Bounds on the pair-binding energy of a cube in the attractive Hubbard model

The eight sites have one orbital each, and the 12 bonds are 1–2–3–4, 5–6–7–8, 1–4, 1–5, 2–6, 3–7, 4–8 and 5–8. The Hamiltonian is H = −t Σ hᵢⱼ + U Σ nᵢ↑nᵢ↓, where hᵢⱼ = Σσ (c†ᵢσ cⱼσ + h.c.) hops along a bond. Here t = 1 and U = −3, so energies are in units of t.

E(N) is the lowest energy of this finite lattice model with N electrons and any spin. We bound Δ = E(8) + E(6) − 2E(7).

Bounds are rounded outwards (lower ones down, upper ones up, after a tiny safety margin that can shift even round values). Differences and percentages come from the printed numbers.

The one-electron levels are ±3 and ±1 (three times), so seven free electrons leave an open shell, with five in the three orbitals at −1.

energy | N = 6 | N = 7 | N = 8 | second difference
free electrons | −10.000 | −11.000 | −12.000 | 0.000
least interaction energy | −9 | −9 | −12 | −3
best determinant found (upper bounds) | −14.080 | −15.647 | −18.186 | −0.972
Lanczos vector (upper bounds) | −15.133 | −16.466 | −19.087 | −1.288

The Lanczos vectors have spins 0, 1/2 and 0. To prove Δ < 0, a lower bound on E(7) must exceed the mean of its neighbours' upper bounds, −17.11. For each N we minimize ⟨H⟩ over moments for which ⟨A†B⟩ is a positive semidefinite matrix and ⟨A†(Σnᵢ − N)⟩ = 0, averaging over the 48 permutations of the sites that preserve H, and verify the dual solution in interval arithmetic. For N = 7 every multiplet has a member with total Sᶻ = ½, so that is fixed too. At odd N, operators that lead to an impossible sector are set to annihilate the state. Rung 0 draws A and B from 1, cᵢσ, nᵢ, nᵢ↑nᵢ↓, cᵢ↑cᵢ↓ and the spins Sᵢ, and each later rung adds a family, all together with adjoints, spin-rotated images and i ↔ j.

rung | added | most moments | seconds | E(6) ≥ | E(7) ≥ | E(8) ≥ | Δ ≥ | Δ ≤
0 | – | 33 | 0.2 | −19.001 | −20.001 | −24.001 | −10.070 | 5.782
1 | nᵢ↓cᵢ↑ on the 8 sites | 45 | 0.2 | −15.983 | −17.518 | −19.685 | −2.736 | 0.816
2 | c†ⱼ↓cᵢ↑cᵢ↓ on the 12 bonds | 80 | 0.3 | −15.943 | −17.464 | −19.627 | −2.638 | 0.708
3 | nᵢcⱼ↑ on the 12 bonds | 130 | 0.4 | −15.438 | −17.048 | −19.342 | −1.848 | −0.124
4 | c†ᵢσ cⱼσ′ and cᵢσ cⱼσ′ on the 12 bonds | 180 | 0.7 | −15.437 | −17.044 | −19.341 | −1.846 | −0.132
5 | c†ₖ↓cᵢ↑cᵢ↓ on the 12 pairs i, k two bonds apart | 239 | 0.9 | −15.375 | −16.968 | −19.295 | −1.738 | −0.284
6 | nᵢcₖ↑ on the 12 pairs i, k two bonds apart | 286 | 1.3 | −15.341 | −16.887 | −19.257 | −1.666 | −0.446
7 | Sᶻᵢcⱼ↑ + S⁻ᵢcⱼ↓ on the 12 bonds | 377 | 2.3 | −15.307 | −16.843 | −19.222 | −1.597 | −0.534

Rung 3 is the first to prove Δ < 0, so no chemical potential makes N = 7 the ground state. Moving one electron between two separate copies that hold 7 each lowers their total energy by 0.534 to 1.597. The last brackets on the three energies are 0.174, 0.377 and 0.135 wide, which makes that on Δ 1.063 wide, or 83% of the trial states' |Δ|.

Rung 7 gives these bounds when it is told less about the sector. With only the mean number fixed, it admits an equal mixture of 6 and 8 electrons, so no list of operators could prove Δ < 0.

rung 7 with | E(6) ≥ | E(7) ≥ | E(8) ≥ | Δ ≥ | Δ ≤
no condition on Sᶻ | −15.307 | −17.326 | −19.222 | −1.597 | 0.432
only ⟨Σnᵢ⟩ = N | −15.323 | −17.344 | −19.222 | −1.613 | 0.468

These are some of the last rung's uncertified moments, with the symmetry-averaged trial states' in brackets.

moment | N = 6 | N = 7 | N = 8
⟨n₁⟩ | 0.750 (0.750) | 0.875 (0.875) | 1.000 (1.000)
Σ⟨nᵢ↑nᵢ↓⟩ | 2.060 (2.028) | 2.291 (2.133) | 2.812 (2.737)

Around other electron numbers, rung 7 gives:

N | E(N) ≥ | E(N) ≤ | Δ ≥ | trial Δ | Δ ≤
3 | −8.218 | −8.137 | – | – | –
4 | −11.105 | −11.008 | 1.077 | 1.491 | 1.685
5 | −12.721 | −12.388 | −1.636 | −1.365 | −0.699
6 | −15.307 | −15.133 | 0.702 | 1.412 | 1.760
7 | −16.843 | −16.466 | −1.597 | −1.288 | −0.534
8 | −19.222 | −19.087 | 1.488 | 2.242 | 2.512
9 | −19.843 | −19.466 | −1.597 | −1.288 | −0.534
10 | −21.307 | −21.133 | 0.702 | 1.412 | 1.760
11 | −21.721 | −21.388 | – | – | –